Bound states of a network with eight attractive vertices and one lead

The wires are AB, DF, EG, FH, GJ of length 1; AD, BC, BE, CD, HI, HJ of length 2. A half-infinite lead starts at A. A continuous ψ has the energy ∫ψ′² + Σαψ(vertex)², with α = −2 at B, C, E and J; α = −1 at A, F, G and I; α = 0 at D and H. Count the levels λ = −κ² below the continuum, and bound them.

Bounds on λ and κ are rounded outwards (lower ones down, upper ones up), and for the supersolution κ coth κℓ is rounded down and κ/sinh κℓ up. Percentages and factors come from the printed bounds, and are rounded up.

For given vertex values, named after the vertices, the least energy is approached with ψ linear on the wires and nearly constant on the leads:

A²/2 − C² + 2D² − E²/2 + F² + G² + 2H² − I²/2 − J²/2 − 2AB − AD − BC − BE − CD − 2DF − 2EG − 2FH − 2GJ − HI − HJ
= −(1/2)(I + H)² + (1/2)(A − 2B − D)² − (C + B/2 + D/2)² − (7/4)(B + 3D/7 + 2E/7)² + (29/14)(D + 3E/29 − 14F/29)² − (11/29)(E − 3F/11 + 29G/11)² + (6/11)(F − G/2 − 11H/6)² + (7/2)(G − H/7 − 2J/7)² + (25/42)(H − 27J/25)² − (37/25)J².

With five negative squares, there are exactly five negative levels.

Cutting every wire at its midpoint lowers all levels, and forcing ψ = 0 at a vertex's neighbours raises the lowest. Either way, each attractive vertex is left at the centre of a star, whose κ solves one equation.

vertex | cut star | pinned star
A | κ[1 + tanh(κ/2) + tanh(κ)] = 1, κ ≤ 0.562 | unbound: Σ1/ℓ = 3/2 ≥ 1
B | κ[tanh(κ/2) + 2 tanh(κ)] = 2, κ ≤ 1.005 | unbound: Σ1/ℓ = 2 ≥ 2
C | κ[2 tanh(κ)] = 2, κ ≤ 1.2 | κ[2 coth(2κ)] = 2, κ ≥ 0.957
E, J | κ[tanh(κ/2) + tanh(κ)] = 2, κ ≤ 1.362 | κ[coth(κ) + coth(2κ)] = 2, κ ≥ 0.742
F, G | κ[2 tanh(κ/2)] = 1, κ ≤ 1.044 | unbound: Σ1/ℓ = 2 ≥ 1
I | κ[tanh(κ)] = 1, κ ≤ 1.2 | κ[coth(2κ)] = 1, κ ≥ 0.957

So −1.86 ≤ λ₁ ≤ −0.915.

For given vertex values, the least energy plus κ²∫ψ² is a quadratic form. Its matrix Q has the diagonal α + κ×(leads) + Σκ coth κℓ and the off-diagonals −κ/sinh κℓ. At κ = 1.22, (κ coth κℓ, κ/sinh κℓ) is (1.452, 0.790) for ℓ = 1; (1.238, 0.215) for ℓ = 2. Rounded down and applied to (2, 7, 4, 1, 51, 3, 42, 4, 4, 50), Q gives

A: 2.910×2 − 0.790×7 − 0.215×1 = 0.075
B: 1.928×7 − 0.790×2 − 0.215×(4 + 51) = 0.091
C: 0.476×4 − 0.215×(7 + 1) = 0.184
D: 3.928×1 − 0.215×(2 + 4) − 0.790×3 = 0.268
E: 0.690×51 − 0.215×7 − 0.790×42 = 0.505
F: 1.904×3 − 0.790×(1 + 4) = 1.762
G: 1.904×42 − 0.790×(51 + 50) = 0.178
H: 3.928×4 − 0.790×3 − 0.215×(4 + 50) = 1.732
I: 0.238×4 − 0.215×4 = 0.092
J: 0.690×50 − 0.790×42 − 0.215×4 = 0.46

Such a positive vector with no negative row (a supersolution) makes Q positive semidefinite, so λ₁ ≥ −1.4884. In general Q has one negative pivot for each level below −κ². Take the pivots from A to J.

At κ = 1.214 they are 2.90, 1.70, 0.439, 3.78, 0.653, 1.73, 0.939, 3.55, 0.220, 0.0019, and at 1.213 the negative one is J's −0.0036, so −1.4738 ≤ λ₁ ≤ −1.4713.
At κ = 1.013 they are 2.38, 1.12, 0.032, 0.611, −0.514, 2.02, 1.96, 2.87, 0.023, 0.0039, and at 1.012 the negative ones are E's −1.0 and J's −0.085, so −1.0262 ≤ λ₂ ≤ −1.0241.
At κ = 0.99 they are 2.33, 1.05, −0.017, 8.84, 0.391, 1.49, −0.300, 2.96, 0.0022, 0.475, and at 0.989 the negative ones are C's −0.019, G's −0.33 and J's −1.2, so −0.9801 ≤ λ₃ ≤ −0.9781.
At κ = 0.805 they are 1.88, 0.522, −0.471, 3.25, −0.041, 1.18, 21.0, 2.26, −0.178, 0.00061, and at 0.804 the negative ones are C's −0.47, E's −0.043, I's −0.18 and J's −0.0027, so −0.6481 ≤ λ₄ ≤ −0.6464.
At κ = 0.433 they are 1.11, −0.544, −0.401, 2.44, 0.349, 0.720, −1.64, 1.05, −0.568, 0.011, and at 0.432 the negative ones are B's −0.55, C's −0.40, G's −1.7, I's −0.57 and J's −0.0089, so −0.18749 ≤ λ₅ ≤ −0.18662.

Against those upper bounds, κ² of the deepest cut stars overstates the binding energies by at most 27%, 82%, 48%, a factor of 2.3 and a factor of 5.9, and the supersolution, with κ set just above the numerical ground state's, overstates the first by at most 1.2%.

With R the inverse of the zero-energy form's matrix, changing one α by −1/Rᵥᵥ makes that form singular, and a level passes through zero.

vertex | α | Rᵥᵥ | the count becomes
A | −1 | −25/37 | 4 for α ≥ 12/25 ≈ 0.480
B | −2 | −7/37 | 4 for α ≥ 23/7 ≈ 3.29
C | −2 | −41/37 | 4 for α ≥ −45/41 ≈ −1.10
D | 0 | 53/37 | 6 for α < −37/53 ≈ −0.698
E | −2 | −33/37 | 4 for α ≥ −29/33 ≈ −0.879
F | −1 | 175/37 | 6 for α < −212/175 ≈ −1.21
G | −1 | 7/37 | 6 for α < −44/7 ≈ −6.29
H | 0 | 33/37 | 6 for α < −37/33 ≈ −1.12
I | −1 | −41/37 | 4 for α ≥ −4/41 ≈ −0.0976
J | −2 | −25/37 | 4 for α ≥ −13/25 ≈ −0.520